The anatomy of a DQG certificate for HCSH⁺ with its H1–C–S–H2 dihedral at 150°, (9e, 9o)

The model geometry is planar Cs, with these bond lengths in Å: C–S 1.59; C–H1 1.10; S–H2 1.38. Angles: H1–C–S 138°, H2–S–C 98°. Dihedral: H1–C–S–H2 180°. From there the two halves turn rigidly about C–S, until the dihedral H1–C–S–H2 is 150°. H is the Coulomb Hamiltonian of 9 electrons in the 9 natural orbitals of a doublet CASSCF/cc-pVDZ solution, with 7 inner orbitals kept full. This finite model is defined by its integrals in double precision, and its lower bounds say nothing about the continuum.

Orbitals (main atomic weights):
1: σ(C–H1); C 2s 40%, H1 1s 33%
2: σ(C–S); S 3p 58%, C 2p 24%
3: σ(C–S, S–H2); S 3p 48%, H2 1s 27%
4: π(C–S); S 3p 65%, C 2p 32%
5: on C; C 2p 79%, C 2s 10%
6: π*(C–S); C 2p 64%, S 3p 33%
7: σ*(S–H2); H2 1s 45%, S 3p 39%
8: σ*(C–S); S 3p 30%, C 2s 28%, C 2p 15%
9: σ*(C–H1); H1 1s 48%, C 2p 32%

The determinant Φ with occupations |222210000⟩ and unpaired spins up lies at −436.1638 hartree. E is H's lowest doublet eigenvalue, in millihartree (mEh) from there, and −E will be called the correlation energy. Which spin and symmetry blocks of the D, Q and G conditions carry the lower bound, and which squares hold its slack?

Energy bounds are rounded outwards (lower ones down, upper ones up). The gaps and percentages that follow come from the printed numbers, except the channels' shares in Φ and Ψ, which are rounded to add up to 100%.

⟨H⟩ is linear in the one- and two-electron density matrices (the moments), so its minimum under conditions that every state obeys is a lower bound, here certified in interval arithmetic. The minimizing moments are called the optimum. With annihilators a, occupations n = a†a and their total N, ⟨B†B⟩ ≥ 0 for any linear combination B of monomials aa (D), a†a† (Q) or a†a (G). The moments are averaged over the doublet (Φ's and Ψ's below, too), and obey the sum rules ⟨S²⟩ = 3/4 and ⟨X(N − 9)⟩ = 0 for X = 1 or a†a. So the 9 electrons form 12 singlet and 24 triplet pairs, as do the 9 holes. The singlet operators are P(p,q) = (a_p↑a_q↓ + a_q↑a_p↓)/√2, P(p,p) = a_p↑a_p↓ and C(p,q) = (a†_p↑a_q↑ + a†_p↓a_q↓)/√2, and the triplets are represented by R(p,q) = a_p↑a_q↑ and M(p,q) = a†_p↑a_q↓. Each condition thus splits into a singlet and a triplet channel, which are matrices with a row for each operator.

Full CI (8,820 doublet functions) gives a state Ψ with the leading weights |222210000⟩ 0.910, |222012000⟩ 0.024, |222111000⟩ 0.010, |212111010⟩ 0.0052, |220210200⟩ 0.0051, |221111010⟩ 0.0029 and occupations 1.977, 1.974, 1.968, 1.916, 1.002, 0.087, 0.030, 0.027, 0.019. Ψ proves E ≤ −106.2 and is numerically exact, so a lower bound's gap to that is its own slack. DQG gives E ≥ −139.3 in 2.1 s, a gap of 33.1 mEh, or 31% of the correlation energy.

The multipliers found write H − L = Σ w B†B, with L the bound and w ≥ 0 in mEh, up to the sum rules and the spin average. So in Φ the squares add up to −L = 139.3 mEh. These are the largest, with the leading terms of each normalized B (all such details are uncertified).
block | terms of B that annihilate Φ | its other terms | w | ⟨B†B⟩ in Φ | product
G singlet | 0.35 C(2,8) − 0.33 C(4,6) − 0.29 C(7,7) + … | 0.29 C(1,1) − 0.22 C(3,3) + 0.16 C(5,5) − 0.14 C(6,4) − 0.10 C(2,2) + … | 1395 | 0.036 | 50.2
G singlet | 0.62 C(3,7) + 0.30 C(2,8) + 0.26 C(7,7) + … | 0.18 C(3,3) − 0.11 C(4,4) + 0.09 C(7,3) − 0.07 C(6,4) − 0.06 C(2,2) + … | 617 | 0.018 | 11.1
G triplet | 0.77 M(1,9) + 0.41 M(1,8) + 0.26 M(3,9) + … | −0.08 M(9,1) + 0.05 M(5,5) − 0.05 M(8,5) − 0.04 M(8,1) − 0.04 M(6,4) + … | 675 | 0.015 | 10.1
G singlet | 0.48 C(1,9) + 0.33 C(1,8) + 0.31 C(8,9) + … | 0.29 C(1,1) − 0.16 C(2,2) − 0.07 C(4,4) + 0.06 C(9,1) + 0.05 C(8,1) + … | 744 | 0.013 | 9.67
That is 58% of the sum.

In Ψ they add up to the gap, and the bound would be exact if every B annihilated Ψ. These are the largest there.
block | terms of B that annihilate Φ | its other terms | w | ⟨B†B⟩ in Ψ | product
G singlet | 0.35 C(2,8) − 0.33 C(4,6) − 0.29 C(7,7) + … | 0.29 C(1,1) − 0.22 C(3,3) + 0.16 C(5,5) − 0.14 C(6,4) − 0.10 C(2,2) + … | 1395 | 0.0022 | 3.07
G singlet | 0.35 C(3,7) + 0.27 C(1,9) − 0.26 C(8,9) + … | 0.19 C(5,5) − 0.18 C(3,3) − 0.15 C(1,1) + 0.12 C(4,4) + 0.11 C(2,2) + … | 338 | 0.0049 | 1.66
G singlet | 0.39 C(1,5) + 0.33 C(3,7) − 0.30 C(1,8) + … | −0.23 C(5,5) − 0.08 C(8,5) + 0.08 C(1,1) + 0.07 C(7,5) + 0.04 C(5,1) + … | 300 | 0.0055 | 1.65
G singlet | 0.49 C(1,6) − 0.38 C(2,6) − 0.31 C(1,4) + … | 0.08 C(2,2) − 0.07 C(4,4) − 0.06 C(3,3) + 0.06 C(6,1) − 0.05 C(6,5) + … | 333 | 0.0048 | 1.60
That is 24% of the sum.

Each channel's share of those two sums, over all its squares before rounding, and the bound without it:
channel | rows | in Φ | in Ψ | E ≥ without it | factor on the gap
D singlet | 45 | 8% | 10% | −146.5 | ×1.22
D triplet | 36 | < 1% | 4% | −140.4 | ×1.03
Q singlet | 45 | 9% | 9% | −148.1 | ×1.27
Q triplet | 36 | < 1% | 3% | −139.7 | ×1.01
G singlet | 81 | 65% | 52% | −1180 | ×32.4
G triplet | 81 | 18% | 22% | −152.2 | ×1.39

Without the G singlet, the optimum violates G, for example on orbitals 4 [π(C–S)], 5 [on C], 6 [π*(C–S)] and 7 [σ*(S–H2)]. Take B₁ = a†₇↑a₅↑, B₂ = a†₄↑a₆↑ and B₃ = a†₄↓a₆↓.
rounded mean of | Ψ | optimum
B₁†B₁ = n₅↑(1−n₇↑) = n₅↑ − n₅↑n₇↑ | 0.495 | 0.322
B₂†B₂ = (1−n₄↑)n₆↑ = n₆↑ − n₄↑n₆↑ | 0.036 | 0.236
B₃†B₃ = (1−n₄↓)n₆↓ = n₆↓ − n₄↓n₆↓ | 0.036 | 0.236
B₁†B₂ = a†₅↑a₇↑a†₄↑a₆↑ = a†₄↑a†₅↑a₇↑a₆↑ | −0.013 | −0.295
B₁†B₃ = a†₅↑a₇↑a†₄↓a₆↓ = a†₄↓a†₅↑a₇↑a₆↓ | −0.014 | −0.281
B₂†B₃ = a†₆↑a₄↑a†₄↓a₆↓ = −a†₄↓a†₆↑a₆↓a₄↑ | 0.005 | −0.001
For B = B₁ + B₂ + B₃, the last column gives ⟨B†B⟩ = 0.322 + 0.236 + 0.236 − 2×0.295 − 2×0.281 − 2×0.001 = −0.360, against 0.523 in Ψ.

Without the G triplet, the optimum violates G, for example on orbital 1 [σ(C–H1)]. For B = a†₁↑a₁↓, B†B = (1−n₁↑)n₁↓ = n₁↓ − n₁↑n₁↓ has the mean 0.0048 in Ψ, but −0.0017 in that optimum.

Without the Q singlet, the optimum violates Q, for example on orbitals 1 [σ(C–H1)] and 5 [on C]. Take B₁ = a†₁↑a†₁↓ and B₂ = a†₅↑a†₅↓.
rounded mean of | Ψ | optimum
B₁†B₁ = (1−n₁↑)(1−n₁↓) = 1 − n₁↑ − n₁↓ + n₁↑n₁↓ | 0.006 | 0.016
B₂†B₂ = (1−n₅↑)(1−n₅↓) = 1 − n₅↑ − n₅↓ + n₅↑n₅↓ | 0.005 | 0.006
B₁†B₂ = a₁↓a₁↑a†₅↑a†₅↓ = a†₅↑a†₅↓a₁↓a₁↑ | 0.000 | −0.051
In the last column the cross term's size exceeds the Cauchy–Schwarz limit √(0.016×0.006) = 0.010. For B = B₁ + B₂, ⟨B†B⟩ = 0.016 + 0.006 − 2×0.051 = −0.080, against 0.011 in Ψ.

Without the D singlet, the optimum violates D, for example on orbitals 5 [on C] and 6 [π*(C–S)]. Take B₁ = a₆↓a₆↑ and B₂ = a₅↓a₅↑.
rounded mean of | Ψ | optimum
B₁†B₁ = n₆↑n₆↓ | 0.028 | 0.022
B₂†B₂ = n₅↑n₅↓ | 0.007 | −0.006
B₁†B₂ = a†₆↑a†₆↓a₅↓a₅↑ | 0.000 | −0.062
The last column's −0.006 for B₂ is already impossible, and the cross term makes it worse. For B = B₁ + B₂, ⟨B†B⟩ = 0.022 − 0.006 − 2×0.062 = −0.108, against 0.035 in Ψ.

Without the D triplet, the optimum violates D, for example on orbitals 1 [σ(C–H1)], 2 [σ(C–S)], 3 [σ(C–S, S–H2)] and 9 [σ*(C–H1)]. Take B₁ = a₉↑a₃↑, B₂ = a₉↑a₂↑ and B₃ = a₉↑a₁↑.
rounded mean of | Ψ | optimum
B₁†B₁ = n₃↑n₉↑ | 0.0080 | 0.0071
B₂†B₂ = n₂↑n₉↑ | 0.0075 | 0.0056
B₃†B₃ = n₁↑n₉↑ | 0.0041 | 0.0017
B₁†B₂ = n₉↑a†₃↑a₂↑ | −0.0012 | −0.0021
B₁†B₃ = n₉↑a†₃↑a₁↑ | −0.0023 | −0.0030
B₂†B₃ = n₉↑a†₂↑a₁↑ | −0.0023 | −0.0022
For B = B₁ + B₂ + 2B₃, the last column gives ⟨B†B⟩ = 0.0071 + 0.0056 + 4×0.0017 − 2×0.0021 − 4×0.0030 − 4×0.0022 = −0.0055, against 0.0111 in Ψ.